Cutting the cation of [6]helicene into fragments: lower bounds in the Hubbard model

The neutral parent is C₂₆H₁₆, with the SMILES c1ccc2c(c1)ccc1ccc3ccc4ccc5ccccc5c4c3c12. Its 26 carbons, numbered in that order, have one π orbital each, and the 31 bonds are 1–2–3–4–5–6, 7–8–…–26, 1–6, 4–26, 5–7, 9–26, 12–25, 15–24 and 18–23. The Hamiltonian is H = −t Σ hᵢⱼ + U Σ nᵢ↑nᵢ↓, where hᵢⱼ = Σσ (c†ᵢσ cⱼσ + h.c.) hops along a bond. Here t = 1 and U = 3, so energies are in units of t.

We bound E₀, the lowest energy of this finite lattice model with 25 π electrons, using interacting pieces of at most six atoms.

Bounds are rounded outwards (lower ones down, upper ones up), unless marked “about”. Gaps and percentages come from the printed numbers.

From above, the best determinant found gives −18.678 and a matrix-product state of bond dimension 300 gives E₀ ≤ −21.757, with a hopping energy of −32.5. For a lower bound, put xᵢ = nᵢ − 1 and qᵢ = xᵢ²/2. Since Σxᵢ = −1, the on-site terms equal 3Σqᵢ − 1.5, and any multiple μ(Σxᵢ + 1) can be subtracted. If H is cut into pieces, E₀ is at least the sum of their lowest eigenvalues, each taken over all electron numbers N and spins S (Anderson's bound).

Start with the hexagons. Each term is shared equally among those of the six pieces that contain it. Here μ = −1.2, which leaves a constant of −0.3. Like pieces share a row.

piece | how many | N, S | energy ≥
−(h₁₂ + h₁₆ + h₂₃ + h₃₄ + h₅₆) − 0.5h₄₅ + 3(q₁ + q₂ + q₃ + q₆) + 1.5(q₄ + q₅) + 1.2(x₁ + x₂ + x₃ + x₆) + 0.6(x₄ + x₅) | 2 | 5, 1/2 | −4.480
−0.5(h₄₅ + h₉,₂₆) − (h₄,₂₆ + h₅₇ + h₇₈ + h₈₉) + 1.5(q₄ + q₅ + q₉ + q₂₆) + 3(q₇ + q₈) + 0.6(x₄ + x₅ + x₉ + x₂₆) + 1.2(x₇ + x₈) | 4 | 6, 0 | −4.480

So E₀ ≥ −0.3 − 2×4.480 − 4×4.480 = −27.180. The pieces' ground states disagree: ⟨h₄₅⟩ is 0.46 in {1, 2, 3, 4, 5, 6} but 0.69 in {4, 5, 7, 8, 9, 26} (the symmetry-averaged trial state has 1.00). Moving a little of a term to the piece where it contributes the higher energy raises the sum.

The next table tunes the shares, then adds a free-electron piece that spans the whole graph (its minimum is −Σ|one-electron levels|), and then lets overlapping pieces trade terms Sᵢ·Sⱼ, xᵢxⱼ and longer hops that cancel in the sum. Each entry has its own tuned μ.

pieces | how many | atoms in each | equal | tuned | free piece | trades | gap/hopping energy | seconds
bonds | 31 | 2 | −45.01 | −44.79 | −32.24 | −32.24 | 32% | 3.3
stars (an atom and its neighbours) | 26 | 3–4 | −28.24 | −26.10 | −26.10 | −25.89 | 13% | 6.2
connected triples | 46 | 3 | −31.41 | −29.82 | −27.95 | −27.57 | 18% | 9.0
hexagons | 6 | 6 | −27.12 | −27.11 | −25.65 | −25.33 | 11% | 12
connected sets of four | 80 | 4 | −31.40 | −25.58 | −25.58 | −24.69 | 9.0% | 66
bonds with all their neighbours | 31 | 4–6 | −28.07 | −25.23 | −25.22 | −23.89 | 6.6% | 55

For the bonds with all their neighbours, the three steps remove 45%, 0.2% and 21% of the equal shares' gap. The connected sets of four end above the hexagons, although the latter have up to six atoms. Without the free piece, the tuned bonds do worse than simply dropping U, which gives about −36.14.

Here is a whole certificate on the hexagons, with the shares from the column “free piece” rounded. Here μ = −1, which leaves a constant of −0.5. Copies are images under the twofold symmetry of H. A piece's slack is its mean in the symmetry-averaged trial state less its bound.

piece | copies | N, S | energy ≥ | slack
−(h₁₂ + h₁₆) − 0.9h₂₃ − 0.7(h₃₄ + h₅₆) − 0.4h₄₅ + 3(q₁ + q₂ + q₃ + q₆) + 2q₄ + 1.6q₅ + x₁ + x₂ + x₃ + x₆ + 0.6x₄ + 0.5x₅ | 2 | 5, 1/2 | −3.322 | 0.301
−0.3(h₄₅ + h₄,₂₆ + h₉,₂₆) − 0.7(h₅₇ + h₈₉) − 0.9h₇₈ + q₄ + 1.4q₅ + 3(q₇ + q₈) + 1.5q₉ + 1.7q₂₆ + 0.4(x₄ + x₂₆) + 0.5(x₅ + x₉) + x₇ + x₈ | 2 | 5, 1/2 | −2.195 | 0.577
−0.7(h₉,₁₀ + h₁₁,₁₂) − 0.3(h₉,₂₆ + h₁₂,₂₅ + h₂₅,₂₆) − 0.9h₁₀,₁₁ + 1.5(q₉ + q₁₂ + q₂₅) + 3(q₁₀ + q₁₁) + 1.3q₂₆ + 0.5(x₉ + x₁₂ + x₂₅ + x₂₆) + x₁₀ + x₁₁ | 2 | 5, 1/2 | −2.198 | 0.522
−0.1(h₂₃ + h₇₈ + h₁₀,₁₁ + h₁₃,₁₄ + h₁₆,₁₇ + h₂₁,₂₂) − 0.3(h₃₄ + h₄₅ + h₅₆ + h₅₇ + h₈₉ + h₉,₁₀ + h₁₁,₁₂ + h₁₂,₁₃ + h₁₄,₁₅ + h₁₅,₁₆ + h₁₇,₁₈ + h₁₈,₁₉ + h₁₈,₂₃ + h₂₂,₂₃) − 0.7(h₄,₂₆ + h₂₃,₂₄ + h₂₄,₂₅ + h₂₅,₂₆) − 0.4(h₉,₂₆ + h₁₂,₂₅ + h₁₅,₂₄) + 0.1(x₂₄ + x₂₆) | 1 | free | −9.919 | 1.291

So E₀ ≥ −0.5 − 2×3.322 − 2×2.195 − 2×2.198 − 9.919 = −25.849. The slacks of all copies add up to 4.091, which is this certificate's gap up to rounding, and 32% of that lies in the free piece. The best entry in the table of all the cuts gives −23.89 ≤ E₀ ≤ −21.757.